Bazley's bounds for two particles on a 4-sphere, with Lorentzian repulsion

Two spin-½ fermions on the surface of a 4-sphere in ℝ⁵ have H = −½(∇₁² + ∇₂²) + V, with V = 20/(0.25 + r²) along the chord r, for unit radius. E is the lowest level of symmetry ¹S, whose states are functions of r alone.

Bounds are rounded outwards (lower ones down, upper ones up). Gaps come from the printed numbers.

Write the state as f(r) times the free state with orbital momenta 0 and 0. On f, H = K + V, and means ⟨…⟩ have the weight r³(4 − r²) on [0, 2]. Here Krᵏ = ¼k(k + 6) rᵏ − k(k + 2) rᵏ⁻², so Kr² = −8 + 4r² and Kr⁴ = −24r² + 10r⁴. ⟨Krᵏ⟩ = 0 gives ⟨r²⟩ = 2, ⟨r⁴⟩ = 24/5, ⟨r⁶⟩ = 64/5, ⟨r⁸⟩ = 256/7 and ⟨r¹⁰⟩ = 768/7.

K has eigenfunctions f₀ = 1, f₁ = 1 − (1/2)r² and f₂ = 1 − (5/4)r² + (5/16)r⁴, at 0, 4 and 10, and ⟨f₁²⟩ = ⟨1 − r² + (1/4)r⁴⟩ = 1 − 2 + 6/5 = 1/5 and ⟨f₂²⟩ = ⟨1 − (5/2)r² + (35/16)r⁴ − (25/32)r⁶ + (25/256)r⁸⟩ = 1 − 5 + 21/2 − 10 + 25/7 = 1/14. If P projects on the first n, Schwarz's inequality gives Bazley's V ≥ P(PV⁻¹P)⁻¹P. K plus this smaller operator is an n × n matrix with all other levels untouched, so its levels are lower bounds. V⁻¹ = (0.25 + r²)/20 needs
⟨f₀|0.25 + r²|f₀⟩ = ⟨1/4 + r²⟩ = 1/4 + 2 = 9/4
⟨f₀|0.25 + r²|f₁⟩ = ⟨1/4 + (7/8)r² − (1/2)r⁴⟩ = 1/4 + 7/4 − 12/5 = −2/5
⟨f₁|0.25 + r²|f₁⟩ = ⟨1/4 + (3/4)r² − (15/16)r⁴ + (1/4)r⁶⟩ = 1/4 + 3/2 − 9/2 + 16/5 = 9/20
⟨f₀|0.25 + r²|f₂⟩ = ⟨1/4 + (11/16)r² − (75/64)r⁴ + (5/16)r⁶⟩ = 1/4 + 11/8 − 45/8 + 4 = 0
⟨f₁|0.25 + r²|f₂⟩ = ⟨1/4 + (9/16)r² − (97/64)r⁴ + (115/128)r⁶ − (5/32)r⁸⟩ = 1/4 + 9/8 − 291/40 + 23/2 − 40/7 = −4/35
⟨f₂|0.25 + r²|f₂⟩ = ⟨1/4 + (3/8)r² − (125/64)r⁴ + (255/128)r⁶ − (775/1024)r⁸ + (25/256)r¹⁰⟩ = 9/56.
Normalized, V⁻¹ ≈ [[0.1125, −0.04472, 0], [−0.04472, 0.1125, −0.04781], [0, −0.04781, 0.1125]], which is inverted before rounding.
n = 1 gives the level 20/(9/4) ≈ 8.889, but f₁ stays at 4, so only E ≥ 4.
For n = 2, inverting and adding K gives [[10.5572, 4.1967], [4.1967, 14.5572]], with lowest eigenvalue 12.5572 − √(2² + 4.1967²) ≈ 7.908 < 10, so E ≥ 7.908.
For n = 3, inverting and adding K gives [[11.013, 5.343, 2.270], [5.343, 17.440, 5.712], [2.270, 5.712, 21.316]], with lowest eigenvalue 7.925 < 18, so E ≥ 7.924.

Rayleigh–Ritz in the same functions gives upper bounds. Here are the bounds on E, with gaps relative to V's shift of this level, about 7.93.
n | lower | upper | gap
1 | 4.000 | 11.231 | 91%
2 | 7.908 | 8.018 | 1.4%
4 | 7.925123 | 7.925176 | 0.00067%
8 | 7.925151811 | 7.925151853 | 5.3×10⁻⁷%
16 | 7.92515184339 | 7.92515184341 | 2.5×10⁻¹⁰%
Altogether 7.92515184339 ≤ E ≤ 7.92515184341.